Temple and Schur bounds for Mn₂Fe as a triangle

Sites 1, 2 are Mn³⁺ (s = 2); site 3 is Fe³⁺ (s = 5/2). H = Σ J Sᵢ·Sⱼ over 3 bonds (model values, cm⁻¹):
J = 18 on 1–2
J = 9 on 1–3
J = 8 on 2–3
Bound E(S), the lowest energy of total spin S, and find the ground state's spin.

Bounds are rounded outwards (lower ones down, upper ones up), and the terms of Schur's sum are rounded up. Errors and differences come from the printed numbers.

With S(…) summing spins, H is H₀ = 18 S₁·S₂ + 8 S(1,2)·S₃ plus V = S₁·S₃. If S(1,2) has spin a, H₀ has Kambe's levels ε = 5 a(a+1) + 4 S(S+1) − 143. Also S₁·S₃ ≥ −2×(5/2 + 1) = −7.

By Weyl, a sector's nth level is at least its nth ε − 7; ρ is this bound for n = 2. Its first Kambe state has ⟨H⟩ = η ≥ E, where each bond of V adds J × projection factors × the dot product of the groups it joins. V's squared elements w to other states follow from 6j symbols, and only nonzero ones are listed. Temple gives E ≥ η − Σw/(ρ − η) if η < ρ. The Schur complement gives E ≥ L if L < ρ and Σ w/(ε − 7 − L) ≤ η − L.

S = 3/2, 4 multiplets: a = 1 at ε = −118, 2 at −98, 3 at −68, 4 at −28.
  η = −118 + 1×(1/2)×(−7/2) = −119.75, and ρ = −105.
  To a = 2 at −98: w = 441/80 = 5.5125
  Temple: E ≥ −119.75 − 5.5125/14.75 ≥ −120.124.
  Schur: L = −120.115 works, as 5.5125/15.115 ≤ 0.3648 ≤ 0.365.

S = 1/2, 2 multiplets: a = 2 at ε = −110, 3 at −80.
  η = −110 + 1×(1/2)×(−7) = −113.5, and ρ = −87.
  To a = 3 at −80: w = 1
  Temple: E ≥ −113.5 − 1/26.5 ≥ −113.538.
  Schur: L = −113.538 works, as 1/26.538 ≤ 0.0377 ≤ 0.038.

S = 5/2, 5 multiplets: a = 0 at ε = −108, 1 at −98, 2 at −78, 3 at −48, …
  η = −108 + 0 = −108, and ρ = −105.
  To a = 1 at −98: w = 35/2 = 17.5
  Temple: E ≥ −108 − 17.5/3 ≥ −113.834.
  Schur: L = −110.945 works, as 17.5/5.945 ≤ 2.9437 ≤ 2.945.

Diagonalization certifies −120.03696 ≤ E(3/2) ≤ −120.03695. Errors from that upper end, relative to η − E ≈ −119.75 + 120.03695 = 0.28695, with Schur and Ritz keeping the lowest Kambe states exactly:
  Weyl: ≥ −125 (1730%)
  Temple: ≥ −120.124 (30%)
  1 state: ≥ −120.115 (27%), ≤ −119.75 (100%)
  2 states: ≥ −120.03703 (0.028%), ≤ −120.0358 (0.40%)
  3 states: ≥ −120.03696 (<0.01%), ≤ −120.03695 (<0.01%)
Second-order perturbation theory, −119.75 − 5.5125/20 ≈ −120.026, is too high by 3.8% of η − E.

For other spins Weyl gives E(7/2) ≥ −77 from a = 1, E(9/2) ≥ −21 from a = 2, E(11/2) ≥ 53 from a = 3, and no less for the rest. So S = 3/2 is lowest, by between −113.538 + 120.03695 = 6.49895 and −113.5 + 120.03696 = 6.53696 cm⁻¹.